Bounds on the pair-binding energy of a complete bipartite graph of 2 and 4 sites in the attractive Hubbard model

The six sites have one orbital each, and the eight bonds are 2–3, 1–3, 1–4, 1–5, 1–6, 2–4, 2–5 and 2–6. The Hamiltonian is H = −t Σ hᵢⱼ + U Σ nᵢ↑nᵢ↓, where hᵢⱼ = Σσ (c†ᵢσ cⱼσ + h.c.) hops along a bond. Here t = 1 and U = −4, so energies are in units of t.

E(N) is the lowest energy of this finite lattice model with N electrons and any spin. We bound Δ = E(6) + E(4) − 2E(5).

Bounds are rounded outwards (lower ones down, upper ones up, after a tiny safety margin that can shift even round values). Differences and percentages come from the printed numbers.

The one-electron levels are ±2.8284 and 0 (four times), so five free electrons leave an open shell, with three in the four orbitals at 0.

energy | N = 4 | N = 5 | N = 6 | second difference
free electrons | −5.6568 | −5.6568 | −5.6568 | 0.0000
least interaction energy | −8 | −8 | −12 | −4
best determinant found (upper bounds) | −11.086 | −11.599 | −14.649 | −2.537
numerical eigenvector (upper bounds) | −11.305 | −12.039 | −15.305 | −2.532

The numerical eigenvectors have spins 0, 1/2 and 0. To prove Δ < 0, a lower bound on E(5) must exceed the mean of its neighbours' upper bounds, −13.305. For each N we minimize ⟨H⟩ over moments for which ⟨A†B⟩ is a positive semidefinite matrix and ⟨A†(Σnᵢ − N)⟩ = 0, averaging over the 48 permutations of the sites that preserve H, and verify the dual solution in interval arithmetic. For N = 5 every multiplet has a member with total Sᶻ = ½, so that is fixed too. Rung 0 draws A and B from 1, cᵢσ, nᵢ, nᵢ↑nᵢ↓, cᵢ↑cᵢ↓ and the spins Sᵢ, and each later rung adds a family, all together with adjoints, spin-rotated images and i ↔ j.

rung | added | most moments | seconds | E(4) ≥ | E(5) ≥ | E(6) ≥ | Δ ≥ | Δ ≤
0 | – | 39 | 0.1 | −13.657 | −13.657 | −17.657 | −7.236 | 0.704
1 | nᵢ↓cᵢ↑ on the 6 sites | 53 | 0.2 | −11.848 | −12.876 | −16.001 | −3.771 | −0.858
2 | c†ⱼ↓cᵢ↑cᵢ↓ on the 8 bonds | 85 | 0.2 | −11.748 | −12.734 | −15.890 | −3.560 | −1.142
3 | nᵢcⱼ↑ on the 8 bonds | 123 | 0.3 | −11.347 | −12.398 | −15.391 | −2.660 | −1.814
4 | c†c and cc on all 15 pairs (the D, Q and G conditions) | 158 | 0.6 | −11.316 | −12.224 | −15.331 | −2.569 | −2.162
5 | c†ₖ↓cᵢ↑cᵢ↓ on the 7 pairs i, k two bonds apart | 175 | 0.6 | −11.309 | −12.154 | −15.320 | −2.551 | −2.302
6 | nᵢcₖ↑ on the 7 pairs i, k two bonds apart | 189 | 0.7 | −11.309 | −12.152 | −15.316 | −2.547 | −2.306
7 | Sᶻᵢcⱼ↑ + S⁻ᵢcⱼ↓ on the 8 bonds | 238 | 1 | −11.307 | −12.141 | −15.312 | −2.541 | −2.328
8 | the spin-½ parts of c†cc, one factor per site, on the 16 connected triples | 315 | 3.7 | −11.306 | −12.087 | −15.306 | −2.534 | −2.436

Rung 1 is the first to prove Δ < 0, so no chemical potential makes N = 5 the ground state. Moving one electron between two separate copies that hold 5 each lowers their total energy by 2.436 to 2.534. The last brackets on the three energies are 0.001, 0.048 and 0.001 wide, which makes that on Δ 0.098 wide, or 3.9% of the trial states' |Δ|.

Rung 8 gives these bounds when it is told less about the sector. With only the mean number fixed, it admits an equal mixture of 4 and 6 electrons, so no list of operators could prove Δ < 0.

rung 8 with | E(4) ≥ | E(5) ≥ | E(6) ≥ | Δ ≥ | Δ ≤
no condition on Sᶻ | −11.306 | −13.303 | −15.306 | −2.534 | −0.004
only ⟨Σnᵢ⟩ = N | −11.306 | −13.307 | −15.307 | −2.535 | 0.004

These are some of the last rung's uncertified moments, with the symmetry-averaged trial states' in brackets.

moment | N = 4 | N = 5 | N = 6
⟨n₁⟩ | 1.380 (1.380) | 0.931 (1.036) | 1.000 (1.000)
⟨n₃⟩ | 0.310 (0.310) | 0.785 (0.732) | 1.000 (1.000)
Σ⟨nᵢ↑nᵢ↓⟩ | 1.596 (1.596) | 1.772 (1.736) | 2.596 (2.596)

Around other electron numbers, rung 8 gives:

N | E(N) ≥ | E(N) ≤ | Δ ≥ | trial Δ | Δ ≤
2 | −6.949 | −6.948 | – | – | –
3 | −8.040 | −8.039 | −2.177 | −2.175 | −2.173
4 | −11.306 | −11.305 | 2.483 | 2.532 | 2.534
5 | −12.087 | −12.039 | −2.534 | −2.532 | −2.436
6 | −15.306 | −15.305 | 2.436 | 2.532 | 2.534
7 | −16.087 | −16.039 | −2.534 | −2.532 | −2.436
8 | −19.306 | −19.305 | 2.483 | 2.532 | 2.534
9 | −20.040 | −20.039 | – | – | –